Whole electrons as constraints: the nitrosonium ion (NO⁺) as its bond stretches, (6e, 6o)

The bond length is set to r = 1.06, 2.1, 2.7 and 3.4 Å. At each point H is the Coulomb Hamiltonian of 6 electrons in the 6 active orbitals of a ¹A₁ CASSCF/cc-pVDZ solution, with 4 inner orbitals (4 a₁) kept full. This finite model is defined by its integrals in double precision, and its lower bounds say nothing about the continuum.

The active orbitals are rotated to diagonalize their Löwdin population on one side of the bond, A (N), assigned to A if that exceeds ½, and made natural within each side. At 3.4 Å, A has orbitals 1, 2 and 3 of these (C2v labels):
1 (b₁): N 2pπ
2 (b₂): N 2pπ
3 (a₁): N 2pσ
4 (a₁): O 2pσ
5 (b₁): O 2pπ
6 (b₂): O 2pπ

E(r) is H's lowest singlet eigenvalue, in millihartree (mEh) from −129.089 hartree, and the stretching energy is E(3.4 Å) − E(1.06 Å). Do the density-matrix lower bounds share out fractions of an electron, and what does it buy to forbid that?

Energy bounds are rounded outwards (lower ones down, upper ones up). The gaps and percentages that follow come from the printed numbers.

⟨H⟩ is linear in the one- and two-electron density matrices (the moments), so its minimum under conditions that every state obeys is a lower bound, here certified in interval arithmetic. The minimizing moments are called the optimum. With annihilators a, occupations n = a†a and their total N, ⟨B†B⟩ ≥ 0 for any linear combination B of monomials aa (D), a†a† (Q) or a†a (G). For aaa (T1) or a†aa (T2), the three-electron terms cancel in ⟨B†B + BB†⟩ ≥ 0. The moments are spin-invariant, and obey the sum rules ⟨X(N − 6)⟩ = ⟨XS_z⟩ = 0 for X = 1 or a†a.

A count K, meaning a sum of occupations with integer coefficients, has integer eigenvalues, so ⟨(K − j)(K − j − 1)⟩ ≥ 0 for every whole j. This cut is linear in the moments. It says that if ⟨K⟩ has the fractional part f, then K's variance is at least f(1 − f), where G only asks for 0.

Full CI gives a numerically exact trial state Ψ, and a stretching energy of 350.456 mEh. Each lower bound below is followed by its gap to the trial energy, as a share of that. N_A counts the active electrons on A, and is listed by its mean and variance (rounded and uncertified). A ! marks a variance that no state could have.
r | E ≤ | N_A in Ψ | E ≥ by DQG | its N_A | E ≥ by DQG+T1+T2 | its N_A
1.06 Å | −0.150 | 2.569, 0.790 | −5.47 (1.5%) | 2.572, 0.762 | −1.207 (0.30%) | 2.570, 0.783
2.1 Å | 314.76 | 2.745, 0.210 | 280.6 (9.7%) | 2.659, 0.122 ! | 299.85 (4.3%) | 2.675, 0.139 !
2.7 Å | 342.887 | 2.948, 0.051 | 309.2 (9.6%) | 2.735, 0.030 ! | 314.5 (8.1%) | 2.737, 0.022 !
3.4 Å | 350.306 | 2.996, 0.004 | 310.9 (11%) | 2.727, 0.002 ! | 311.3 (11%) | 2.728, 0.001 !
So at 3.4 Å, DQG and DQG+T1+T2 share the charge between the sides as no state or mixture of states could.

At 3.4 Å, Ψ has the leading weights |111111⟩ 0.9957, |110211⟩ 0.0042 (digits are occupations), and the mean occupations 1.00, 1.00, 1.00, 1.00, 1.00, 1.00. The DQG optimum has 0.87, 0.87, 0.99, 1.06, 1.11, 1.11. A search over coefficients 0 and ±1 now adds, one at a time, cuts that are violated by over 0.001 (n with no arrow counts both spins). Each line describes the optimum under the cuts above it, only the first few are shown, and a sum marked ≈ was taken before rounding.

From DQG, where E ≥ 310.9:
K = N_A = n₁ + n₂ + n₃ has the mean 0.871 + 0.871 + 0.985 ≈ 2.727 and, from its terms' variances and covariances, the variance 0.112 + 0.112 + 0.014 + 2(−0.107 − 0.006 − 0.006) ≈ 0.002, below 0.727×0.273 = 0.198 (in Ψ, 2.996 and 0.004). Imposing ⟨(K − 2)(K − 3)⟩ ≥ 0 gives E ≥ 350.017, with 99.3% of the gap closed.

From DQG+T1+T2, where E ≥ 311.3:
K = N_A = n₁ + n₂ + n₃ has the mean 2.728 and the variance 0.001, below 0.728×0.272 = 0.198 (in Ψ, 2.996 and 0.004). Imposing ⟨(K − 2)(K − 3)⟩ ≥ 0 gives E ≥ 350.250, with 99.9% of the gap closed.

At 2.1 Å, the orbitals are 1 [N 2pπ, b₁], 2 [N 2pπ, b₂], 3 [N 2pσ, a₁], 4 [O 2pσ, a₁], 5 [O 2pπ, b₁] and 6 [O 2pπ, b₂], with the first 3 on A. Ψ has the leading weights |111111⟩ 0.721, |110211⟩ 0.231, |011121⟩ 0.014, |101112⟩ 0.014, and the mean occupations 0.98, 0.98, 0.77, 1.23, 1.02, 1.02. The DQG optimum has 0.96, 0.96, 0.75, 1.25, 1.04, 1.04.

From DQG, where E ≥ 280.6:
K = N_A = n₁ + n₂ + n₃ has the mean 0.957 + 0.957 + 0.746 ≈ 2.659 and, from its terms' variances and covariances, the variance 0.047 + 0.047 + 0.217 + 2(0.008 − 0.052 − 0.052) ≈ 0.122, below 0.659×0.341 = 0.225 (in Ψ, 2.745 and 0.210). Imposing ⟨(K − 2)(K − 3)⟩ ≥ 0 gives E ≥ 294.94, with 42% of the gap closed.

From DQG+T1+T2, where E ≥ 299.85:
K = N_A = n₁ + n₂ + n₃ has the mean 2.675 and the variance 0.139, below 0.675×0.325 = 0.219 (in Ψ, 2.745 and 0.210). Imposing ⟨(K − 2)(K − 3)⟩ ≥ 0 gives E ≥ 306.48, with 44% of the gap closed.

The lower bounds after a few rounds of such cuts, with the share of each gap that the cut for N_A alone closes, and that all of them close (– if the search found none violated by over 0.001, or there was no gap):
r | DQG and cuts | N_A alone | all cuts | DQG+T1+T2 and cuts | N_A alone | all cuts
1.06 Å | −5.47 (1.5%) | – | – | −1.207 (0.30%) | – | –
2.1 Å | 294.94 (5.7%) | 42% (E ≥ 294.94) | 42% | 306.48 (2.4%) | 44% (E ≥ 306.48) | 44%
2.7 Å | 338.83 (1.2%) | 88% (E ≥ 338.83) | 88% | 341.753 (0.32%) | 96% (E ≥ 341.753) | 96%
3.4 Å | 350.017 (0.082%) | 99.3% (E ≥ 350.017) | 99.3% | 350.250 (0.016%) | 99.9% (E ≥ 350.250) | 99.9%

At 3.4 Å, DQG with cuts (0.3 s, the whole search included) is tighter than DQG+T1+T2 without (0.5 s). In this orbital space the stretching energy is at least 310.9 − (−0.150) = 311.05 mEh by DQG, and at least 350.250 − (−0.150) = 350.4 by DQG+T1+T2 and cuts.